Anticommutation bounds for Ising bonds with mixed axes in a field on a trivalent cage of 1 triangle, 2 quadrilaterals, 5 pentagons and 2 hexagons

With Pauli matrices X, Y, Z on 16 sites, H is the sum of
−3XᵢXⱼ on i–j = 4–5, 5–7, 6–7, 6–14, 10–11, 11–12, 12–13
−ZᵢZⱼ on i–j = 1–2, 1–4, 3–4, 8–9, 8–15, 9–10, 14–15
−2YᵢYⱼ on i–j = 1–9, 2–3, 2–11, 3–13, 5–6, 7–8, 10–16, 12–16, 13–14, 15–16
−2Zᵢ on every site
Bound its lowest eigenvalue E₀.

Bounds, including those on the stars' eigenvalues, are rounded outwards (lower ones down, upper ones up). Percentages come from the printed bounds.

The 40 terms alone give E₀ ≥ −7×3 − 7×1 − 26×2 = −80. If strings P anticommute in pairs, (Σ cP)² = Σ c². Split H into such groups, and add up their minima:
  −3X₄X₅ − 2Y₅Y₆ − 2Z₅ ≥ −√17
  −3X₅X₇ − 2Y₇Y₈ − 2Z₇ ≥ −√17
  −3X₆X₇ − 2Z₆ ≥ −√13
  −3X₆X₁₄ − 2Y₁₃Y₁₄ − 2Z₁₄ ≥ −√17
  −3X₁₀X₁₁ − 2Y₁₀Y₁₆ − 2Z₁₀ ≥ −√17
  −3X₁₁X₁₂ − 2Y₂Y₁₁ − 2Z₁₁ ≥ −√17
  −3X₁₂X₁₃ − 2Y₃Y₁₃ − 2Z₁₃ ≥ −√17
  −2Y₁Y₉ − 2Z₁ ≥ −√8
  −2Y₂Y₃ − 2Z₂ ≥ −√8
  −2Y₁₂Y₁₆ − 2Z₁₆ ≥ −√8
  −2Y₁₅Y₁₆ − 2Z₁₅ ≥ −√8
  the 12 terms left, one by one, ≥ −17
So E₀ ≥ −6×√17 − √13 − 7×1 − 4×√8 − 5×2 ≥ −56.658.

Halving some terms between two groups does better:
  −1.5X₄X₅ − Z₃Z₄ ≥ −√3.25
  −1.5X₄X₅ − 2Z₄ ≥ −2.5
  −1.5X₅X₇ − Y₅Y₆ − 2Z₅ ≥ −√7.25
  −1.5X₅X₇ − Y₇Y₈ − 2Z₇ ≥ −√7.25
  −3X₆X₇ − Y₅Y₆ − 2Z₆ ≥ −√14
  −1.5X₆X₁₄ − Z₁₄Z₁₅ − Y₁₃Y₁₄ ≥ −√4.25
  −1.5X₆X₁₄ − Y₁₃Y₁₄ − 2Z₁₄ ≥ −√7.25
  −1.5X₁₀X₁₁ − Z₉Z₁₀ − Y₁₀Y₁₆ ≥ −√4.25
  −1.5X₁₀X₁₁ − Y₁₀Y₁₆ − 2Z₁₀ ≥ −√7.25
  −1.5X₁₁X₁₂ − Y₂Y₁₁ − 2Z₁₁ ≥ −√7.25
  −1.5X₁₁X₁₂ − Y₁₂Y₁₆ − 2Z₁₂ ≥ −√7.25
  −3X₁₂X₁₃ − 2Y₃Y₁₃ − 2Z₁₃ ≥ −√17
  −Z₁Z₂ − Y₂Y₁₁ ≥ −√2
  −Z₁Z₄ ≥ −1
  −Z₈Z₉ ≥ −1
  −Z₈Z₁₅ − Y₁₅Y₁₆ ≥ −√2
  −Y₁Y₉ − 2Z₁ ≥ −√5
  −Y₁Y₉ − 2Z₉ ≥ −√5
  −Y₂Y₃ − 2Z₂ ≥ −√5
  −Y₂Y₃ − 2Z₃ ≥ −√5
  −Y₇Y₈ − 2Z₈ ≥ −√5
  −Y₁₂Y₁₆ − 2Z₁₆ ≥ −√5
  −Y₁₅Y₁₆ − 2Z₁₅ ≥ −√5
So E₀ ≥ −√3.25 − 2.5 − 6×√7.25 − √14 − 2×√4.25 − √17 − 2×√2 − 2×1 − 7×√5 ≥ −52.928.

Or split H into stars, each with the field on a site and half of each of its bonds. Their lowest eigenvalues are at least −3.163 for {1,8,9,15}, −3.202 for {2,3,13}, −3.355 for {4}, −3.742 for {5,6,7,11,12}, −3.083 for {10,14} and −3.606 for {16}, so E₀ ≥ −54.095.

From above, take a stabilizer state with Z₁ = Z₂ = Z₃ = Z₄ = Z₅ = Z₆ = Z₇ = Z₈ = Z₉ = Z₁₀ = Z₁₁ = Z₁₂ = Z₁₃ = Z₁₄ = Z₁₅ = Z₁₆ = +1. Then Z₁Z₂ = Z₁·Z₂ = +1, Z₁Z₄ = Z₁·Z₄ = +1, Z₃Z₄ = Z₃·Z₄ = +1, Z₈Z₉ = Z₈·Z₉ = +1, Z₈Z₁₅ = Z₈·Z₁₅ = +1, Z₉Z₁₀ = Z₉·Z₁₀ = +1 and Z₁₄Z₁₅ = Z₁₄·Z₁₅ = +1. The other 17 terms average 0, as each anticommutes with one of these (X₄X₅ with Z₄, X₅X₇ with Z₅, X₆X₇ with Z₆, X₆X₁₄ with Z₆, X₁₀X₁₁ with Z₁₀, X₁₁X₁₂ with Z₁₁, X₁₂X₁₃ with Z₁₂, Y₁Y₉ with Z₁, …). So E₀ ≤ −16×2 − 7×1 = −39.

A Lanczos vector on 65,536 states certifies E₀ ≤ −48.72789. Relative to that upper bound, the groups are 8.6% off, the stars 11% and the stabilizer state 20%. A moment bound minimizes ⟨H⟩ requiring only ⟨O†O⟩ ≥ 0, for O in the span of 1 and:
  the 48 single Paulis (320 moments after symmetry): E₀ ≥ −53.901, 11% off
  the 40 terms, knowing only which anticommute (Lovász): E₀ ≥ −52.011, 6.7% off
  the terms, with their true products (723 moments, 0.2 s): E₀ ≥ −51.712, 6.1% off

Uncertified means of each type of term:
term | Lovász | last relaxation | a ground state
XX | 0.635 | 0.643 | 0.591
ZZ | 0.797 | 0.771 | 0.822
YY | 0.432 | 0.406 | 0.283
Z | 0.764 | 0.772 | 0.778